Gap of an XYZ ferromagnet at its factorizing field on the anisotropic triangular lattice

Spins ½ sit on the anisotropic triangular lattice (each site has 4 slanted bonds and 2 horizontal bonds). H sums a term h over the bonds: P + (3/2)Q on slanted bonds and P + Q on horizontal bonds, where P projects on |↑↑⟩ − 3|↓↓⟩ and Q on the singlet. Bound the least nonzero level Δ in the limit of large tori.

All bounds are rounded outwards (lower ones down, upper ones up). The percentage width comes from the printed bounds.

In Pauli matrices, h = 5/8 − (21/40)XX′ − (9/40)YY′ − (1/8)ZZ′ − (1/5)(Z + Z′) on slanted bonds and h = 1/2 − (2/5)XX′ − (1/10)YY′ − (1/5)(Z + Z′) on horizontal bonds. The two uniform products of |↑⟩ ± (√3/3)|↓⟩ have zero energy, and overlap by 1/2 per site.

Upper bounds. Call one ground state's spin 0 and the orthogonal spin 1. Then h on slanted bonds gives 01 the energy 21/20 and 11 the energy 2/5, with amplitude −9/20 for 01 ↔ 10 and −√3/5 for 01 ↔ 11; h on horizontal bonds gives 01 the energy 4/5 and 11 the energy 2/5, with amplitude −1/5 for 01 ↔ 10 and −√3/5 for 01 ↔ 11. Waves of a few flips become orthogonal to both ground states on large tori. One flip spread evenly over all sites costs 4 × 3/5 + 2 × 3/5 = 18/5. The normalized uniform waves of one flip, two on slanted bonds and two on horizontal bonds have the matrix [[18/5,−2√6/5,−2√3/5], [−2√6/5,19/2,−9√2/10], [−2√3/5,−9√2/10,52/5]], whose lowest level gives Δ ≤ 3.33. Bloch waves of all configurations within 1, 2, 3, 4 moves of one flip (4, 21, 118, 690 per cell, 0.3 s) give 3.33, 3.28, 3.27, 3.26, and 91.0% of the best one's weight is on single flips. Allowing up to 5 moves gains nothing in the first 3 digits.

Lower bounds come from H² ≥ γH. In H², products of disjoint bonds are ≥ 0, and adjacent ones obey {h,h′} ≥ −c(h + h′), with c set by the worse parity sector of three spins:
horizontal then horizontal, on ↑↑↑, ↓↓↑, ↓↑↓, ↑↓↓: h + h′ = [[2,−3,0,−3], [−3,14,−5,0], [0,−5,10,−5], [−3,0,−5,14]]/10, {h,h′} = [[1,−9,15,−9], [−9,45,−35,17], [15,−35,25,−35], [−9,17,−35,45]]/50, c = 2/5
horizontal then slanted, on ↓↑↑, ↑↓↑, ↑↑↓, ↓↓↓: h + h′ = [[12,−10,0,−6], [−10,25,−15,0], [0,−15,17,−6], [−6,0,−6,36]]/20, {h,h′} = [[20,−85,93,−84], [−85,150,−90,75], [93,−90,30,−99], [−84,75,−99,324]]/200, c = 0.4801 ≤ 0.481
slanted then slanted, on ↓↑↑, ↑↓↑, ↑↑↓, ↓↓↓: h + h′ = [[17,−15,0,−6], [−15,30,−15,0], [0,−15,17,−6], [−6,0,−6,36]]/20, {h,h′} = [[60,−255,261,−198], [−255,450,−255,180], [261,−255,60,−198], [−198,180,−198,648]]/400, c = 201/340
Also h ≤ h² ≤ (3/2)h on slanted bonds and h² = h on horizontal bonds. So the weakest bonds, the slanted ones, are left with γ = 1 − 6 × 201/340 − 4 × 0.481 ≈ −4.5, which proves nothing.

Knabe's argument squares the star of bonds at each site, which counts each adjacent pair once and each h² twice. The star of 6 has gap ≥ 0.633. Then the weakest bonds, the slanted ones, are left with γ = 0.633 + 0.633 − 3/2 ≈ −0.23, which proves nothing.
The triangles of bonds have gap 6/5. Square each instead, correct the count of h², and pay c for the adjacent pairs left over. Then the weakest bonds, the slanted ones, are left with γ = 2 × 6/5 − 3/2 − 4 × 201/340 − 2 × 0.481 ≈ −2.4, which proves nothing.

A semidefinite program instead splits H² − γH, sharing out its nearby products and each P and Q among clusters so that every cluster's operator is ≥ 0:
clusters added | shapes so far | unknown weights | Δ ≥ | seconds
three connected sites | 5 | 14 | fails (≈ −0.79) | 0.01
a site with its neighbours and all their mutual bonds | 6 | 43 | 1.93 | 0.2
all connected sets of 4 | 22 | 183 | 1.93 | 0.5
all connected sets of 5 | 77 | 1054 | 2.25 | 4
Without the products of disjoint bonds, the last row would give 0.628.

So 2.25 ≤ Δ ≤ 3.26, a width of 31% of the upper bound.